Two qubits with XY exchange, and two modes with transverse and bond coupling

With Pauli matrices X, Y, Z and untruncated oscillators a and b, in units of a's quantum,
H = 0.5(Z₁ + Z₂) − 0.25(X₁X₂ + Y₁Y₂) + a†a + 1.5b†b + 0.6(X₁ − X₂)(a + a†) + 0.3(X₁X₂ + Y₁Y₂)(b + b†).
Bound the ground energy E from below, by sums of squares and by constraints on the ground state's moments.

Bounds are rounded outwards (lower ones down, upper ones up). Gaps and percentages come from the printed numbers, unless stated otherwise.

H is real and commutes with Z₁Z₂(−1)^(a†a) and the relabelling (2 → 1, 1 → 2, a → −a). A Ritz state with up to 12 quanta gives E ≤ −1.567066, which is S ≈ 0.567 below the uncoupled level at −1.000. Dropping the squares A†A with A = 0.6(X₁ − X₂) + a and 1.5A†A with A = 0.2(X₁X₂ + Y₁Y₂) + b leaves −0.84 + 0.5(Z₁ + Z₂) + 0.47X₁X₂ − 0.25Y₁Y₂ + 0.12Z₁Z₂, so E ≥ −1.9523, a gap of 0.68 S.

Any other squares A†A may be dropped too, if what remains acts on the qubits alone. Letting A combine a, a†, b, b† and qubit operators of the same symmetry gives −1.6682, closing 74% of that gap. Further terms in A, the best pair first, with the runners-up in brackets:
X₁X₂a and X₁X₂a†: −1.6043, 90% closed (in their place, the pair with Z₁Z₂a would reach about −1.6351 and that with Y₁Y₂a −1.6403).
(i(Y₁Z₂a − Z₁Y₂a)) and (i(Y₁Z₂a† − Z₁Y₂a†)): −1.5791, 97% closed (in their place, the pair with Y₁Y₂a would reach about −1.6024 and that with Z₁Z₂a −1.6024).
(X₁a − X₂a) and (X₁a† − X₂a†): −1.5768, 97% closed (in their place, the pair with Y₁Y₂a would reach about −1.5773 and that with Z₁Z₂a −1.5773).

Pruned and rounded, such a certificate is H = R + Σ Qᵢⱼvᵢ†vⱼ, with Q positive semidefinite and given by its lower triangle:
v = (X₁ − X₂, i(Y₁ − Y₂), a, a†, X₁X₂a, X₁X₂a†),
Q = [0.364; −0.184, 0.105; 0.31, −0.148, 0.331; 0.253, −0.148, 0.19, 0.214; −0.281, 0.134, −0.19, −0.19, 0.279; 0.244, −0.134, 0.19, 0.19, −0.19, 0.176].
v = (X₁X₂, Y₁Y₂, b),
Q = [0.061; 0.06, 0.061; 0.3, 0.3, 1.5].
Expanding reproduces H's terms with oscillators, here up to adjoints and relabelling:
X₁a: 0.31 + 0.253 + 0.281 − 0.244 = 0.6
X₁X₂b: 0.3
Y₁Y₂b: 0.3
a†a: 0.331 + 0.214 + 0.279 + 0.176 = 1
b†b: 1.5
iY₁a: 0.148 − 0.148 = 0
X₁Z₂a: 0.134 − 0.134 = 0
a²: 0.19 − 0.19 = 0
X₁X₂a²: 0.19 − 0.19 = 0
X₁X₂a†a: −2·0.19 + 2·0.19 = 0
What remains is R = −1.45 + 0.132(Z₁ + Z₂) + 0.098X₁X₂ − 0.04Y₁Y₂ + 0.12Z₁Z₂, whose lowest eigenvalue gives E ≥ −1.628. This short version closes 84% of the first gap.

Allowing every A that is linear in the oscillators is the same as minimizing ⟨H⟩ over moments of degree 2 with all ⟨A†A⟩ ≥ 0, and gives −1.5682. An eigenstate also has ⟨[H, O]⟩ = 0, which that optimum violates. Of the most violated cases, these four gain most, with shares from unrounded bounds:
[H, X₁X₂b²] = −0.6b + 0.6Z₁Z₂b − 3X₁X₂b² + i(X₁Y₂b² + Y₁X₂b²) has the mean −0.022. Imposed alone, it closes 3.5% of what is left.
[H, X₁a] = −0.6 + 0.6X₁X₂ − X₁a + iY₁a + 0.5iZ₁Y₂a − 0.6i(Z₁Y₂ab + Z₁Y₂b†a) has the mean 0.0048. Imposed alone, it closes 2.4% of what is left.
[H, Z₁b] = 0.3i(X₁Y₂ − Y₁X₂) − 1.5Z₁b − 0.5i(X₁Y₂b − Y₁X₂b) − 1.2i(Y₁ab + Y₁a†b) + 0.6i(X₁Y₂b² + X₁Y₂b†b − Y₁X₂b² − Y₁X₂b†b) has the mean 0.0067. Imposed alone, it closes 1.8% of what is left.
[H, iX₁Y₂b] = 0.3(Z₁ − Z₂) − 0.5(Z₁b − Z₂b) + X₁X₂b − Y₁Y₂b − 1.5iX₁Y₂b + 0.6(Z₁b² + Z₁b†b − Z₂b² − Z₂b†b) + 1.2(X₁Z₂ab + X₁Z₂a†b) has the mean 0.0076. Imposed alone, it closes 1.5% of what is left.
A ground state has ⟨O†[H, O]⟩ ≥ 0 as well, since O cannot lower its energy. The cases that limit the fourth moments are
O = a²: ⟨1.2(X₁a†²a − X₂a†²a) + 2a†²a²⟩ ≤ 0.
O = ab: ⟨0.6(X₁a†b†b − X₂a†b†b) + 0.3(X₁X₂a†b†a + Y₁Y₂a†b†a) + 2.5a†b†ab⟩ ≤ 0.
O = b²: ⟨0.6(X₁X₂b†²b + Y₁Y₂b†²b) + 3b†²b²⟩ ≤ 0.

In the table O runs over the products whose commutator fits the degree, and ⟨Oᵢ†[H, Oⱼ]⟩ is a positive matrix. A row keeps the bound from a subset of its constraints if that came out higher.
constraints | moments | lower bound | gap/S | time
degree 2: squares | 44 | −1.5682 | 0.0020 | 20 ms
and [H, O] | 44 | −1.56780 | 0.0013 | 20 ms
and O†[H, O] | 44 | −1.56780 | 0.0013 | 60 ms
degree 4: squares alone | 189 | −1.5682 | 0.0020 | 0.2 s
and O†[H, O] for O = a², ab, b² | 189 | −1.567119 | 9.3e-5 | 0.1 s
and [H, O] | 189 | −1.567088 | 3.9e-5 | 0.2 s
and O†[H, O] | 189 | −1.567088* | 3.9e-5 | 0.6 s
*Proved, but the solver was too inaccurate to tell whether these constraints give more.
Squares of degree 4 alone gain nothing, as their quartic terms cannot cancel. The solver's residuals are bounded with the ground state's ‖aᵏψ‖ ≤ 1.2ᵏ and ‖bᵏψ‖ ≤ 0.4ᵏ, which follow from taking those powers for O. Maximizing ⟨H⟩ under the last row's constraints gives E ≤ −1.56679 with no trial state.

With ⟨H⟩ held below the Ritz bound, the sixth row encloses these moments of the equal mixture of ground states:
moment | first row's optimum (uncertified) | proved
⟨Z₁⟩ | −0.568 | [−0.5675, −0.5666]
⟨X₁X₂⟩ | −0.670 | [−0.674, −0.671]
⟨Y₁Y₂⟩ | 0.088 | [0.0908, 0.0912]
⟨X₁a⟩ | −0.804 | [−0.806, −0.803]
⟨X₁X₂b⟩ | −0.106 | [−0.1033, −0.1030]
⟨Y₁Y₂b⟩ | −0.017 | [−0.0161, −0.0160]
⟨a²⟩ | 0.965 | [0.964, 0.967]
⟨a†a⟩ | 0.830 | [0.829, 0.832]
⟨b†b⟩ | 0.019 | [0.0177, 0.0179]